Relaxation rate of a birth–death process with stimulated and spontaneous emission

A count n = 0, 1, 2, … rises by one at rate b(n) = 0.5(n + 1) (stimulated and spontaneous emission) and falls by one at rate d(n) = n + 10n/(n² + 9) (decay + substrate-inhibited removal). Bound the generator's gap Δ, with no cut-off on n.

Bounds are rounded outwards (lower ones down, upper ones up), and the constant B in Hardy's inequality is rounded up. Percentages come from the printed bounds.

For any observable f, the differences f(n+1) − f(n) decay under a tridiagonal matrix whose row n is −d(n), a(n) = b(n) + d(n+1), −b(n+1). Constants drop out, so its lowest level is Δ. A positive trial vector with successive ratios v(n) gives Chen's Barta-type bound Δ ≥ inf κ(n), κ = a(n) − d(n)/v(n−1) − b(n+1)v(n).
With v = 1, κ = (n⁴ + 2n³ − n² − 2n + 270)/[2(n² + 9)(n² + 2n + 10)], and runs 1.5, 27/26, 49/78, 13/30, 63/170, 37/102, 65/174, 0.389, …. Its least value is at n = 5, so Δ ≥ 37/102.
With v = 4/3, κ = (n⁵ + 4n⁴ + 53n³ − 4n² + 306n + 1260)/[12(n² + 9)(n² + 2n + 10)], and runs 7/6, 27/26, 11/13, 23/30, 0.771, 83/102, …. Its least value is at n = 3, so Δ ≥ 23/30.

From π(n+1)/π(n) = b(n)/d(n+1), the equilibrium π runs 0.737, 0.184, 0.052, 0.017, 0.0060, 0.0023, …, with median 0. Hardy's inequality gives Δ ≥ 1/(4B), where B is the largest product of a tail's probability and the resistance Σ1/(πb) between it and the median. From the unrounded π, the largest is 0.2630 × 2.714 for n ≥ 1. So Δ ≥ 1/(4 × 0.714) ≥ 0.350.

To force κ ≥ x, take p(n) = b(n+1)v(n) from the pivots p(n) = a(n) − x − b(n)d(n)/p(n−1):
n | b | d | a | p at x = 0.96, rounded down | at 0.98, up
0 | 0.5 | 0 | 2.5 | 1.54 | 1.52
1 | 1 | 2 | 59/13 | 2.27 | 2.25
2 | 1.5 | 46/13 | 37/6 | 2.86 | 2.83
3 | 2 | 14/3 | 7.6 | 3.37 | 3.33
4 | 2.5 | 5.6 | 305/34 | 3.85 | 3.79
5 | 3 | 110/17 | 31/3 | 4.33 | 4.24
6 | 3.5 | 22/3 | 679/58 | 4.81 | 4.68
7 | 4 | 238/29 | 956/73 | 5.31 | 5.11
8 | 4.5 | 664/73 | 14.5 | 5.83 | 5.51
9 | 5 | 10 | 1735/109 | 6.38 | 5.87
10 | 5.5 | 1190/109 | 451/26 | 6.97 | 6.14
11 | 6 | 154/13 | 958/51 | 7.62 | 6.23
12 | 6.5 | 652/51 | 3601/178 | 8.36 | 5.92
13 | 7 | 1222/89 | 889/41 | 9.22 | 4.47
14 | 7.5 | 602/41 | 1805/78 | – | −2.47
As p(13) ≥ (6/5)b(14), continue with v = 6/5. Then κ(14 + j) − 0.96 ≥ (10j⁵ + 621j⁴ + 15418j³ + 188959j² + 1120482j + 2484270)/[150(j² + 30j + 234)(j² + 28j + 205)] ≥ 0, so Δ ≥ 0.96. The pivot −2.47 shows that a finite block has a level at or below 0.98, so Δ ≤ 0.98.

The same two tests, with x optimized:
pivots kept | tail v | Δ ≥ | Δ ≤ | width over the best upper bound | seconds
4 | 11/8 | 0.772 | 1.31 | 55% | 0.09
8 | 5/4 | 0.948 | 1.049 | 10% | 0.1
12 | 9/8 | 0.9683 | 0.988 | 2.0% | 0.09
16 | 11/10 | 0.96943 | 0.9729 | 0.36% | 0.08
20 | 11/10 | 0.969634 | 0.97017 | 0.055% | 0.09
24 | 21/20 | 0.969689 | 0.969751 | 0.0064% | 0.1
28 | 21/20 | 0.969690 | 0.969698 | <0.001% | 0.1

So 0.969690 ≤ Δ ≤ 0.969698, a width of under 0.001% of the upper bound. Hardy reaches 36% of that bound, and v = 4/3 reaches 79%. The test function n has ⟨b⟩/Var n ≈ 0.693/0.628, about 1.14 times that bound (uncertified).